A two-electron InP quantum dot in a magnetic field

Two electrons move in a continuous plane with ħω₀ = 0.5 meV of parabolic confinement and a perpendicular field of 0.3 T. InP is modelled by one band with m* = 0.08, dielectric constant 12.5 and |g*| = 1.3, taking 1 hartree = 27211.4 meV and μ_B = 0.057884 meV/T as exact. Is the ground state a singlet or a triplet?

Bounds on ε, on energies and on the fields at which levels change order are rounded outwards (lower ones down, upper ones up). Percentages come from the printed bounds.

In meV, ½ħω_c = 0.057884 × 0.3/0.08 = 0.217065, ħω = √(0.5² + 0.217065²) = 0.545085, and the effective hartree is 27211.4 × 0.08/12.5² = 13.9322. So the relative motion is p² + r²/4 + λ/r with λ = √(13.9322/0.545085) = 5.05566. If λ/r raises its lowest level of angular momentum m by ε, the energy is 0.545085(2 + m + ε) − 0.217065m, less 1.3 × 0.057884 × 0.3 = 0.022575 for the triplets of odd m. Only m ≥ 0 can win.

In the free state, Bazley gives ε ≥ min(λ/⟨r⟩, 2), and first order ε ≤ λ⟨r⟩/(2m + 1). The tangent 1/r ≥ 3/2a − r²/2a³ leaves an oscillator.
m | ⟨r⟩ | Bazley | a | tangent | first order
0 | √(π/2) | 2.000 | 2.3 | 3.2972 + 1(√0.1690 − 1), so 2.708 | 6.337
1 | (3/2)√(π/2) | 2.000 | 2.5 | 3.0334 + 2(√0.3529 − 1), so 2.221 | 3.169
2 | (15/8)√(π/2) | 2.000 | 2.8 | 2.7084 + 3(√0.5394 − 1), so 1.911 | 2.377

Now let f be that state times n powers of r. Rayleigh–Ritz gives upper bounds, and the inner projection λ/r ≥ λ|g⟩⟨g|r|g⟩⁻¹⟨g|, on the functions g = (free Hamiltonian − energy)f, gives lower ones.
m | at λ = 0 | simple bounds | n = 8
0 | 1.090 | [2.566, 4.545] | [2.92059, 2.92060]
1 | 1.396 | [2.606, 3.123] | [2.80736, 2.80737]
2 | 1.746 | [2.836, 3.042] | [2.91358, 2.91359]
The tangent at a = 3.1 puts m = 3 above 2.976 even with the Zeeman term, and rises by about 0.23 for each further m. So the ground state is the m = 1 triplet, with the m = 2 singlet 0.10621 to 0.10623 meV higher. Of the listed m, the simple bounds would leave m = 0, 1 and 2 open.

The first five m have these energies at other fields, where a higher m may lie lower.
B (T) | ħω | λ | m = 0 | m = 1 | m = 2 | m = 3 | m = 4
0 | √(0.25 + 0²) = 0.5000 | 5.279 | [2.730, 2.731] | [2.843, 2.844] | [3.113, 3.114] | [3.465, 3.466] | [3.862, 3.863]
0.075 | √(0.25 + 0.05427²) = 0.5029 | 5.263 | [2.742, 2.743] | [2.796, 2.797] | [3.020, 3.021] | [3.315, 3.316] | [3.665, 3.666]
0.15 | √(0.25 + 0.1085²) = 0.5116 | 5.218 | [2.779, 2.780] | [2.776, 2.777] | [2.957, 2.958] | [3.199, 3.200] | [3.508, 3.509]
0.45 | √(0.25 + 0.3256²) = 0.5967 | 4.832 | [3.134, 3.135] | [2.917, 2.918] | [2.961, 2.962] | [3.033, 3.034] | [3.223, 3.224]
0.6 | √(0.25 + 0.4341²) = 0.6622 | 4.587 | [3.401, 3.402] | [3.086, 3.087] | [3.077, 3.078] | [3.084, 3.085] | [3.235, 3.236]
0.9 | √(0.25 + 0.6512²) = 0.8210 | 4.119 | [4.029, 4.030] | [3.528, 3.529] | [3.439, 3.440] | [3.338, 3.339] | [3.437, 3.438]

These selected pairs of levels provably change order:
m | n | between (T) | width/upper end | time
0 and 1 | 2 | not resolved | – | –
0 and 1 | 3 | 0.136 and 0.149 | 8.7% | 0.30 s
0 and 1 | 4 | 0.14505 and 0.14511 | 0.041% | 0.20 s
0 and 1 | 6 | 0.14507 and 0.14508 | 0.0069% | 0.19 s
1 and 3 | 8 | 0.59729 and 0.59730 | 0.0017% | 0.22 s
1 and 2 | 8 | 0.57505 and 0.57506 | 0.0017% | 0.25 s